Sturmian bounds for BeHe₂H⁸⁺ as a square

Nuclei 1–4, of charges 2, 2, 1, 4, are fixed in order around a square of side 0.8 about the origin of the xy plane, with 1 on the x axis. An electron in ℝ³, at distances r₁, …, r₄ from them, has H = −½Δ − 2/r₁ − 2/r₂ − 1/r₃ − 4/r₄ in atomic units. We enclose its ground energy E.

Bounds are rounded outwards (lower ones down, upper ones up), and the ratios Mv/v up for E's lower bound and down for its upper one. Gaps and percentages of −E come from the printed bounds.

The point group is Cs, and no two sites are equivalent. The table gives the distances Rᵢⱼ, the potential of the other charges Zⱼ, and ⟨H⟩ (rounded up) in each nucleus's own 1s orbital. Distances, overlaps and matrices are shown rounded, but used unrounded.
site | to 1 | to 2 | to 3 | to 4 | Σ Zⱼ/Rᵢⱼ | 1s energy
1 | 0 | 0.8 | 1.13 | 0.8 | 8.38 | −9.55
2 | 0.8 | 0 | 0.8 | 1.13 | 7.29 | −8.76
3 | 1.13 | 0.8 | 0 | 0.8 | 9.27 | −6.65
4 | 0.8 | 1.13 | 0.8 | 0 | 5.52 | −13.4
Site 4 gives E ≤ −13.4, and merging all 9 units of charge gives E ≥ −40.5.

In the inner product of −½Δ + k²/2, k/rᵢ = Σₙ Pᵢₙ/n, where Pᵢₙ projects on the n² Sturmians of shell n about site i (hydrogen orbitals, all with exponent k). So H ≥ −k²/2 exactly when K = Σ ZᵢPᵢₙ/n is at most k (Birman–Schwinger). Past shell N, replacing 1/n by 1/(N+1) raises K and gives a lower bound on E, while replacing it by 0 gives an upper bound. As Σₙ Pᵢₙ = 1, either leaves a finite matrix.

For N = 1, K ≤ 4.5 + ½Σ ZᵢPᵢ₁, and that sum's nonzero eigenvalues are those of Mᵢⱼ = S(Rᵢⱼ)Zⱼ, with the overlap S(R) = (1+kR)e^(−kR). For a positive v, the top one lies between the least and greatest (Mv)ᵢ/vᵢ (Collatz–Wielandt). At k = 6.6, S(0.8) = 0.032 and S(1.13) = 0.0048. Here are M and a v:
M | 1 | 2 | 3 | 4 | v | Mv/v
1 | 2 | 0.064 | 0.005 | 0.128 | 1 | 2.197
2 | 0.064 | 2 | 0.032 | 0.019 | 1 | 2.116
3 | 0.010 | 0.064 | 1 | 0.128 | 1 | 1.202
4 | 0.064 | 0.010 | 0.032 | 4 | 1 | 4.106
So K ≤ 4.5 + 4.106/2 ≤ 6.6, and E ≥ −21.78.
For the upper bound, K ≥ Σ ZᵢPᵢ₁. At k = 4.1, S(0.8) = 0.161 and S(1.13) = 0.055. Here are M and a v:
M | 1 | 2 | 3 | 4 | v | Mv/v
1 | 2 | 0.322 | 0.055 | 0.644 | 2 | 4.120
2 | 0.322 | 2 | 0.161 | 0.218 | 1 | 4.113
3 | 0.109 | 0.322 | 1 | 0.644 | 1 | 5.405
4 | 0.322 | 0.109 | 0.161 | 4 | 6 | 4.152
So K reaches 4.113 ≥ 4.1, and E ≤ −8.405.

More shells, with k tuned, give these bounds in interval arithmetic. Only functions invariant under Cs are needed, as the ground state is positive.
N | functions | tail 9/(N+1) | lower | upper | gap/(−E) | time
1 | 4 | 9/2 | −21.2 | −8.6 | 92% | 20 ms
2 | 16 | 3 | −16.4 | −10.4 | 44% | 20 ms
3 | 40 | 9/4 | −14.8 | −12.2 | 19% | 20 ms
4 | 80 | 9/5 | −14.3 | −13.0 | 9.5% | 20 ms
6 | 224 | 9/7 | −13.94 | −13.49 | 3.3% | 50 ms
8 | 480 | 1 | −13.85 | −13.62 | 1.7% | 0.1 s
12 | 1456 | 9/13 | −13.793 | −13.712 | 0.59% | 2.2 s
13 | 1820 | 9/14 | −13.787 | −13.721 | 0.48% | 3.9 s
From N = 8 to 13 the gap falls like N^−2.6. The upper bound passes site 4's −13.4 by N = 6. An uncertified Ritz calculation in 244 Gaussians gives −13.761.

A cut only misprices the weight beyond it. Here, uncertified, are the N = 13 trial state's weights ⟨Pᵢₙ⟩ in percent, the Gaussians' ⟨1/rᵢ⟩ = −∂E/∂Zᵢ, and the same derivative of the N = 2 lower bound.
site | n=1 | 2 | 3 | 4 | 5 | 6 | n>6 | ⟨1/rᵢ⟩ | at N=2
1 | 6.9 | 20.8 | 32.4 | 17.9 | 6.7 | 4.2 | 11.1 | 1.43 | 1.93
2 | 1.4 | 6.7 | 20.1 | 27.5 | 15.7 | 7.3 | 21.3 | 0.994 | 1.83
3 | 3.3 | 18.0 | 35.4 | 21.1 | 6.6 | 4.3 | 11.3 | 1.31 | 1.90
4 | 86.8 | 10.5 | 2.0 | 0.4 | 0.1 | 0.1 | 0.1 | 3.78 | 5.40
So ⟨−½Δ⟩ ≈ −13.76 + 2×1.43 + 2×0.994 + 1.31 + 4×3.78 ≈ 7.5. Cutting only some sites from 8 shells to 2 drops the lower bound from −13.85 to −14.89 for {2} (7.6% of −E), −14.44 for {1} (4.3%), −14.13 for {3} (2.0%) and −13.87 for {4} (0.15%).

Taking one nucleus away, with the others fixed, releases its repulsion less the rise in E:
removed | N | new E | repulsion lost | net energy released
1 | 12 | [−11.126, −11.054] | [16.767, 16.768] | [14.03, 14.18]
2 | 12 | [−11.866, −11.820] | [14.571, 14.572] | [12.60, 12.72]
3 | 12 | [−12.514, −12.439] | [9.267, 9.268] | [7.91, 8.07]
4 | 12 | [−6.0003, −5.9934] | [22.071, 22.072] | [14.277, 14.352]
Losing nucleus 4 provably releases most among these.